Ising model on the star lattice, with J₁, J₂, J₃, J₄ and h

The infinite star lattice has sites (0,−5), (−5,0), (5,0), (3,1), (1,3), (0,5), repeated with periods (4,4) and (−4,8), with metric R² = x² + xy + y². Each site has a spin σ = ±1, and H = Σ J σᵢσⱼ − Σ h σᵢ, counting each pair once, with couplings labelled by symmetry class.

class | R² | example | pairs per site
1 | 3 | (5,0) to (3,1) | 1
2 | 4 | (3,1) to (1,3) | 1/2
3 | 13 | (5,0) to (1,3) | 2
4 | 25 | (5,0) to (0,5) | 1

Bound the ground-state energy per site, E₀, for (J₁, J₂, J₃, J₄, h) = (5, 4, −1, 1, 2), (6, 3, 1, −2, 10), (3, −3, 1, −1, 3), (6, 3, 2, 1, 1), (3, 1, 2, 1, 1) and (8, 4, 1, 1, 22).

With spatial averages M = ⟨σ⟩ and C = ⟨σᵢσⱼ⟩, the energy per site is E = J₁C₁ + (1/2)J₂C₂ + 2J₃C₃ + J₄C₄ − hM. An inequality that holds in every state of a small cluster can be averaged over all the cluster's symmetry images. That makes it a linear constraint on these moments in any configuration, periodic or not. Below, a, b, c, … are the values on a cluster's sites, in order, and brackets give the classes of their pairs. Each step adds a constraint that the last optimum violates, and minimizes E again. The steps were picked from a wider search, with the final certificate known.

For (5, 4, −1, 1, 2), E = −2M + 5C₁ + 2C₂ − 2C₃ + C₄. Term by term, E ≥ −12 at the moments (M, C₁, C₂, C₃, C₄) = (1, −1, −1, 1, −1).
On the pair a (5,0), b (0,5) [in class 4], L₁ = ⟨(1−a)(1−b)⟩ = 1 − 2M + C₄ ≥ 0. It was −2 at the last optimum; now linear programming gives E ≥ −10 at (1, −1, −1, 1, 1).
On (5,0), (3,1) [in class 1], L₂ = ⟨(1−a)(1−b)⟩ = 1 − 2M + C₁ ≥ 0. It was −2, but (0, −1, −1, 1, −1) still reaches −10.
On the equilateral triangle a (4,−1), b (5,0), c (3,1) [all pairs in class 1], ⟨(a+b+c)²⟩ = 3 + 6C₁ ≥ 1, as the sum is odd, so L₃ = 1 + 3C₁ ≥ 0. It was −2; now E ≥ −20/3 at (1/3, −1/3, −1, 1, −1/3).
On (5,0), (3,1), (1,3) [ab in class 1; bc in 2; ac in 3], (b+c−a)² ≥ 1 gives L₄ = 1 − C₁ + C₂ − C₃ ≥ 0. It was −2/3; now E ≥ −16/3 at (1/3, −1/3, −1, 1/3, −1/3).
The certificate is E + 16/3 = L₁ + (7/3)L₃ + 2L₄, in which no term is negative. From above, a search of periodic cells suggests σ = −1 only at (3,−4), (−1,−3), (4,−1), (7,0), (−4,1), (1,3), (−3,4), (0,5), (5,7), with periods (12,0), (0,12) (18-site cell). Per cell 12 of 18, 9 of 9, 12 of 36 and 18 of 18 pairs are antiparallel, and the moments are (0, −1/3, −1, 1/3, −1), so E₀ = −16/3.
Relative to the ordering energy (a uniformly random configuration’s energy minus this one’s), 16/3, the gap went 125%, 88%, 88%, 25%, 0, and dropping one constraint reopens it to 13% (L₁), 88% (L₃) or 25% (L₄). The simpler choice of σ = −1 only where 3x + y ≡ 1, 7 mod 8 (12-site cell) has moments (1/3, −1/3, −1/3, 1/3, −1/3), so the certificate's nonzero term is L₄ = 2/3, and it lies 2·(2/3) = 4/3 above the lower bound.

For (6, 3, 1, −2, 10), E = −10M + 6C₁ + (3/2)C₂ + 2C₃ − 2C₄. With L₁ to L₄, E ≥ −65/6 at (1/3, −1/3, −1, −1, 1).
On (5,0), (1,3) [in class 3], L₅ = ⟨(1−a)(1−b)⟩ = 1 − 2M + C₃ ≥ 0. It was −2/3; now E ≥ −19/2 at (1/3, −1/3, −1, −1/3, 1).
On (3,1), (1,3) [in class 2], L₆ = ⟨(1−a)(1−b)⟩ = 1 − 2M + C₂ ≥ 0. It was −2/3; now E ≥ −17/2 at (1/3, −1/3, −1/3, −1/3, 1).
On a (4,−1), b (5,0), c (3,1), d (1,3) [ab, ac, bc in 1; cd in 2; ad, bd in 3], ⟨(a+b+c+d−1)²⟩ = 5 − 8M + 6C₁ + 2C₂ + 4C₃ ≥ 1, so L₇ = 2 − 4M + 3C₁ + C₂ + 2C₃ ≥ 0. It was −4/3; now E ≥ −43/6 at (1/3, −1/3, −1/3, 1/3, 1).
On (5,0), (3,1), (0,5) [ab in 1; bc in 3; ac in 4], (a+b−c)² ≥ 1 gives L₈ = 1 + C₁ − C₃ − C₄ ≥ 0. It was −2/3; now E ≥ −7 at (1/2, 0, 0, 0, 1).
The certificate is E + 7 = (19/8)L₂ + (3/8)L₆ + (9/8)L₇ + (1/4)L₈ + (7/4)(1 − C₄). Take σ = −1 only at (−1,−3), (4,−3), (7,0), (−4,3), (1,3), (1,8), with periods (8,8), (−8,16) (24-site cell). Per cell 12 of 24, 6 of 12, 24 of 48 and 0 of 24 pairs are antiparallel, which matches the optimum, so E₀ = −7.
Relative to the ordering energy, 7, the gap went 55%, 36%, 21%, 2.4%, 0, and dropping one constraint reopens it to 5.1% (L₂), 4.3% (L₆), 21% (L₇) or 2.4% (L₈). For general couplings the multipliers are (5h − 2J₁ − 5J₂ − 4J₃)/8 on L₂, (3J₂ + h − 2J₁ − 4J₃)/8 on L₆, (2J₁ + J₂ + 4J₃ − h)/8 on L₇, (2J₁ + J₂ − 4J₃ − h)/4 on L₈ and (4J₃ + h − 2J₁ − J₂ − 4J₄)/4 on (1 − C₄). Varying h alone, the proof holds for 7 ≤ h ≤ 11. Below 7 the structure is beaten by σ = −1 only where x ≡ 0, 5, 7 mod 12 (18-site cell), with moments (1/3, −1/3, 1, −1/3, 1).

For (3, −3, 1, −1, 3), E = −3M + 3C₁ − (3/2)C₂ + 2C₃ − C₄. With L₁ to L₈, E ≥ −11/2 at (0, −1/3, 1, −1, 1).
On (4,−1), (5,0), (1,3) [ab in 1; ac, bc in 3], (a+b+c)² ≥ 1 gives L₉ = 1 + C₁ + 2C₃ ≥ 0. It was −4/3; now E ≥ −31/6 at (1/3, −1/3, 1, −1/3, 1).
The certificate is E + 31/6 = (3/2)L₂ + (1/6)L₃ + L₉ + (3/2)(1 − C₂) + (1 − C₄). Take σ = −1 only where x ≡ 0, 5, 7 mod 12 (18-site cell). Per cell 12 of 18, 0 of 9, 24 of 36 and 0 of 18 pairs are antiparallel, which matches the optimum, so E₀ = −31/6.
Relative to the ordering energy, 31/6, the gap went 6.5%, 0, and dropping one constraint reopens it to 6.5% (L₉). Dropping just L₂ or L₃ costs nothing. For general couplings the multipliers are h/2 on L₂, (2J₁ − 2J₃ − h)/6 on L₃, J₃ on L₉, −J₂/2 on (1 − C₂) and −J₄ on (1 − C₄). Varying h alone, the proof holds for 0 ≤ h ≤ 4.

For (6, 3, 2, 1, 1), E = −M + 6C₁ + (3/2)C₂ + 4C₃ + C₄. With L₁ to L₉, E ≥ −17/3 at (−1/6, −1/3, −1, −1/3, −1).
On the sites of L₄, (a+b+c)² ≥ 1 gives L₁₀ = 1 + C₁ + C₂ + C₃ ≥ 0. It was −2/3; now E ≥ −29/6 at (0, −1/3, −1/3, −1/3, −1).
On the sites of L₈, (a+b+c)² ≥ 1 gives L₁₁ = 1 + C₁ + C₃ + C₄ ≥ 0. It was −2/3; now E ≥ −25/6 at (0, −1/3, −1/3, −1/3, −1/3).
On a (3,−4), b (4,−3), c (−3,−1), d (4,−1), e (5,0), f (−4,1), g (3,1), k (1,3), l (−1,4), add these lines, whose means follow the arrows:
  6(de + dg + eg) + 3(ab + kl) → 24C₁
  5(bd + gk) → 10C₂
  6(be + ek) + 5(bg + dk) + 3(ad + gl) → 28C₃
  3(ag + dl) → 6C₄
  2bk − (ac + fl) → 0, in a further class 5, with R² = 27
  af + cl − (ak + bl) → 0, in a further class 7, with R² = 39
Over 2⁹ states the least sum is −20, so L₁₂ = 10 + 12C₁ + 5C₂ + 14C₃ + 3C₄ ≥ 0. It was −4/3; now E ≥ −35/9 at (1/18, −1/3, −5/9, −1/9, −5/9).
On a (5,0), b (3,1), c (1,3), d (0,5) [ab, cd in 1; bc in 2; ac, bd in 3; ad in 4], ⟨(a+b+c+d−1)²⟩ = 5 − 8M + 4C₁ + 2C₂ + 4C₃ + 2C₄ ≥ 1, so L₁₃ = 2 − 4M + 2C₁ + C₂ + 2C₃ + C₄ ≥ 0. It was −2/9; now E ≥ −23/6 at (1/15, −1/3, −1/15, −1/3, −1/3).
The certificate is E + 23/6 = (5/6)L₃ + (1/4)L₁₂ + (1/4)L₁₃. Take σ = −1 only where 7x + y ≡ 1, 2, 3, 5, 9, 10, 18, 19, 23 mod 24 (36-site cell). Per cell 24 of 36, 14 of 18, 40 of 72 and 28 of 36 pairs are antiparallel, and the moments are (0, −1/3, −5/9, −1/9, −5/9), so E₀ = −23/6.
Relative to the ordering energy, 23/6, the gap went 48%, 26%, 8.7%, 1.4%, 0, and dropping one constraint reopens it to 39% (L₃), 8.7% (L₁₂) or 1.4% (L₁₃). The simpler choice of σ = −1 only at (0,−19), (0,−17), (1,−9), (−19,0), (19,0), (−9,1), (3,1), (8,1), (1,3), (0,7), (0,17), (0,19), with periods (4,4), (24,−24) (24-site cell) has moments (0, −1/3, 0, −1/3, −1/3), so the certificate's nonzero terms are L₁₂ = 1/3 and L₁₃ = 1/3, and it lies (1/4)·(1/3) + (1/4)·(1/3) = 1/6 above the lower bound.

For (3, 1, 2, 1, 1), E = −M + 3C₁ + (1/2)C₂ + 4C₃ + C₄. With L₁ to L₁₃, E ≥ −83/30 at (1/15, −1/3, −1/15, −1/3, −1/3).
On a (3,−4), b (−3,−1), c (4,−1), d (5,0), e (3,1), f (−4,3), g (1,3), k (−3,4), l (−1,4), m (−5,5), o (0,5), add:
  −(c + d + e + f + k + m) − 2(g + l + o) → −12M
  4(gl + go + lo) + 2(ce + de + fk + km) + cd + fm → 22C₁
  3(eg + kl) → 6C₂
  4(eo + ko) + 3(dg + el + gk + lm) + 2(cg + fl) + ac + bf → 26C₃
  2(cl + do + fg + mo) + ae + bk → 10C₄
  2ek − 2ab → 0, in class 5
  co + dl + fo + gm − 2(ad + bm) → 0, in a further class 6, with R² = 28
Over 2¹¹ states the least sum is −20, so L₁₄ = 10 − 6M + 11C₁ + 3C₂ + 13C₃ + 5C₄ ≥ 0. It was −4/15; now E ≥ −49/18 at (1/9, −1/3, 1/9, −1/3, −1/3).
The certificate is E + 49/18 = (1/18)L₃ + (5/6)L₉ + (1/6)L₁₁ + (1/6)L₁₄. Take σ = −1 only where 8x + y ≡ 1, 5, 11, 13 mod 18 (18-site cell). Per cell 12 of 18, 4 of 9, 24 of 36 and 12 of 18 pairs are antiparallel, which matches the optimum, so E₀ = −49/18.
Relative to the ordering energy, 49/18, the gap went 1.6%, 0, and dropping one constraint reopens it to 0.80% (L₃), 34% (L₉), 4.1% (L₁₁) or 1.6% (L₁₄). For general couplings the multipliers are (6J₁ + 2J₂ − 6J₃ − 3J₄ − 4h)/18 on L₃, (h − J₂)/2 on L₇, (6J₃ + h − 5J₂ − 3J₄)/6 on L₉, (6J₄ + 5h − 10J₂)/6 on L₁₁ and (2J₂ − h)/6 on L₁₄. Varying J₂ alone, the proof holds for 1/2 ≤ J₂ ≤ 1. Below 1/2 the structure is beaten by σ = −1 only where x + y ≡ 0 mod 2 (6-site cell), with moments (1/3, −1/3, 1, −1/3, −1/3).

For (8, 4, 1, 1, 22), E = −22M + 8C₁ + 2C₂ + 2C₃ + C₄. With L₁ to L₁₄, E ≥ −11 at (1/2, 0, 0, 0, 0).
On a (0,−5), b (5,−5), c (1,−4), d (3,−4), e (−1,−3), f (4,−3), g (−3,−1), k (4,−1), l (−5,0), m (5,0), o (−4,1), p (3,1), r (−4,3), s (1,3), t (−3,4), u (−1,4), v (−5,5), w (0,5), add:
  −6(a + b + c + d + e + f + g + k + l + m + o + p + r + s + t + u + v + w) → −108M
  2(ac + ae + bd + bf + ce + df + gl + go + km + kp + lo + mp + rt + rv + su + sw + tv + uw) → 36C₁
  2(cd + eg + fk + or + ps + tu) → 12C₂
  2(ad + ag + bc + bk + el + fm + lr + ms + ov + pw + tw + uv) + cf + cg + de + dk + eo + fp + gr + ks + ot + pu + ru + st → 36C₃
  ab + al + bm + lv + mw + vw → 6C₄
Over 2¹⁸ states the least sum is −50, so L₁₅ = 25 − 54M + 18C₁ + 6C₂ + 18C₃ + 3C₄ ≥ 0. It was −2; now E ≥ −97/9 at (5/9, 1/9, 1/9, 1/9, 1/9).
The certificate is E + 97/9 = (2/3)L₁ + 6L₂ + (4/3)L₆ + (1/9)L₁₅. Take σ = −1 only where 7x + 2y ≡ 1, 17 mod 18 (18-site cell). Per cell 8 of 18, 4 of 9, 16 of 36 and 8 of 18 pairs are antiparallel, which matches the optimum, so E₀ = −97/9.
Relative to the ordering energy, 97/9, the gap went 2.1%, 0, and dropping one constraint reopens it to 8.2% (L₁), 25% (L₂), 8.2% (L₆) or 2.1% (L₁₅). The simpler choice of σ = −1 only where 3x + y ≡ 1, 7 mod 8 (12-site cell) has moments (1/3, −1/3, −1/3, 1/3, −1/3), so the certificate's nonzero term is L₁₅ = 4, and it lies (1/9)·4 = 4/9 above the lower bound.

The searches whose results were kept took 2 s.